Quantum free energy of three quartic wells in a row at T = 1/2

With ħ and Boltzmann's constant 1, H = (p_x² + p_y² + p_z²)/2 + V on the whole of space, and V = −x² − (1/2)xy − y² − (1/2)yz − z² + (1/2)x⁴ + (1/2)y⁴ + (1/2)z⁴. Bound F = −T ln Z, where Z = tr e^(−H/T).

Bounds are rounded outwards (lower ones down, upper ones up), and the gaps between them come from the printed numbers, unless stated otherwise.

Take a Gaussian state centred at 0 with covariances [7/12, 1/6, 1/12; 1/6, 7/12, 1/6; 1/12, 1/6, 7/12] in position and [8/11, −1/11, 0; −1/11, 8/11, −1/11; 0, −1/11, 8/11] in momentum. By Wick, ⟨x⁴⟩ = 49/48, ⟨y⁴⟩ = 49/48, ⟨z⁴⟩ = 49/48, ⟨x²⟩ = 7/12, ⟨xy⟩ = 1/6, ⟨y²⟩ = 7/12, ⟨yz⟩ = 1/6 and ⟨z²⟩ = 7/12, so ⟨H⟩ = 12/11 + 49/96 + 49/96 + 49/96 − 7/12 − 1/12 − 7/12 − 1/12 − 7/12 = 745/1056. The covariances' product has eigenvalues (n + ½)² = (14 − √10)/33, 4/11, (14 + √10)/33, and those Bose occupations give the entropy S = Σ[(n + 1)ln(n + 1) − n ln n] ≈ 1.1869. Any state has ⟨H⟩ − TS ≥ F (Gibbs–Bogoliubov), so F ≤ 0.1121.

Oscillator states |n,m,l⟩ of frequencies 6/5, 6/5 and 6/5 have ⟨H⟩ = (25/48)n² + (25/48)m² + (25/48)l² + (23/80)n + (23/80)m + (23/80)l + 69/160, whose lowest values are 0.431, 1.240, 1.240, 1.240, 2.048, 2.048, 2.048. By Peierls's inequality their Boltzmann factors sum to at most Z, so all those with n, m, l ≤ 9 together give F ≤ 0.1535.

From below, V = (3/8)x² − (1/2)xy + (1/2)y² − (1/2)yz + (3/8)z² − 193/64 + P with P = (1/2)(x² − 11/8)² + (1/2)(y² − 3/2)² + (1/2)(z² − 11/8)² ≥ 0. Dropping P lowers every level, and leaves a harmonic well with floor −193/64, Hessian [3/4, −1/2, 0; −1/2, 1, −1/2; 0, −1/2, 3/4] and ω² = (7 − √33)/8, 3/4, (7 + √33)/8. The floor plus Σ T ln(2 sinh(ω/2T)), about −3.01563 − 0.10341 + 0.33566 + 0.58933, gives F ≥ −2.1941.

Another split, picked for its gap in a larger basis, is V = (4/3)x² − (1/2)xy + (4/3)y² − (1/2)yz + (4/3)z² − 49/6 + P with P = (1/2)(x² − 7/3)² + (1/2)(y² − 7/3)² + (1/2)(z² − 7/3)². Now keep P, and let Π project on the harmonic well's states of few quanta. The levels of ΠHΠ bound F from above. Replacing P by the smaller PΠ(ΠPΠ)⁻¹ΠP (Bazley–Fox) bounds it from below, and changes only finitely many harmonic levels, so the rest sum exactly. Gaps are relative to the estimated mean energy above V's minimum, Δ ≈ 3.17.
quanta | states | F ≥ | F ≤ | gap/Δ | time
1 | 4 | −3.536 | 0.403 | 124% | 0.01 s
2 | 10 | −2.296 | 0.034 | 74% | 0.02 s
3 | 20 | −1.146 | −0.108 | 33% | 0.02 s
4 | 35 | −0.513 | −0.181 | 10% | 0.04 s
6 | 84 | −0.288 | −0.240 | 1.5% | 0.1 s
8 | 165 | −0.2654 | −0.2564 | 0.28% | 0.4 s
11 | 364 | −0.26145 | −0.26059 | 0.027% | 2 s
14 | 680 | −0.261126 | −0.261035 | 0.0029% | 5 s
With 84 states the first levels lie in [0.07, 0.09], [0.40, 0.48], [0.92, 0.98], [1.17, 1.25], [1.27, 1.33], [1.61, 1.66], [1.94, 1.99]. With the first split, 84 states would leave an unrounded gap of 25% of Δ. That split's harmonic bound beats the first row's lower bound.

These are the bounds on F over a range of temperatures, with each simple method's parameters chosen anew.
T | harmonic: F ≥ | 680 states | Gaussian: F ≤ | Peierls: F ≤
1 | −3.581 | [−1.304, −1.302] | −0.769 | −0.845
1/2 | −2.195 | [−0.262, −0.261] | 0.113 | 0.154
1/4 | −1.797 | [0.014, 0.015] | 0.295 | 0.362
1/8 | −1.694 | [0.070, 0.071] | 0.313 | 0.375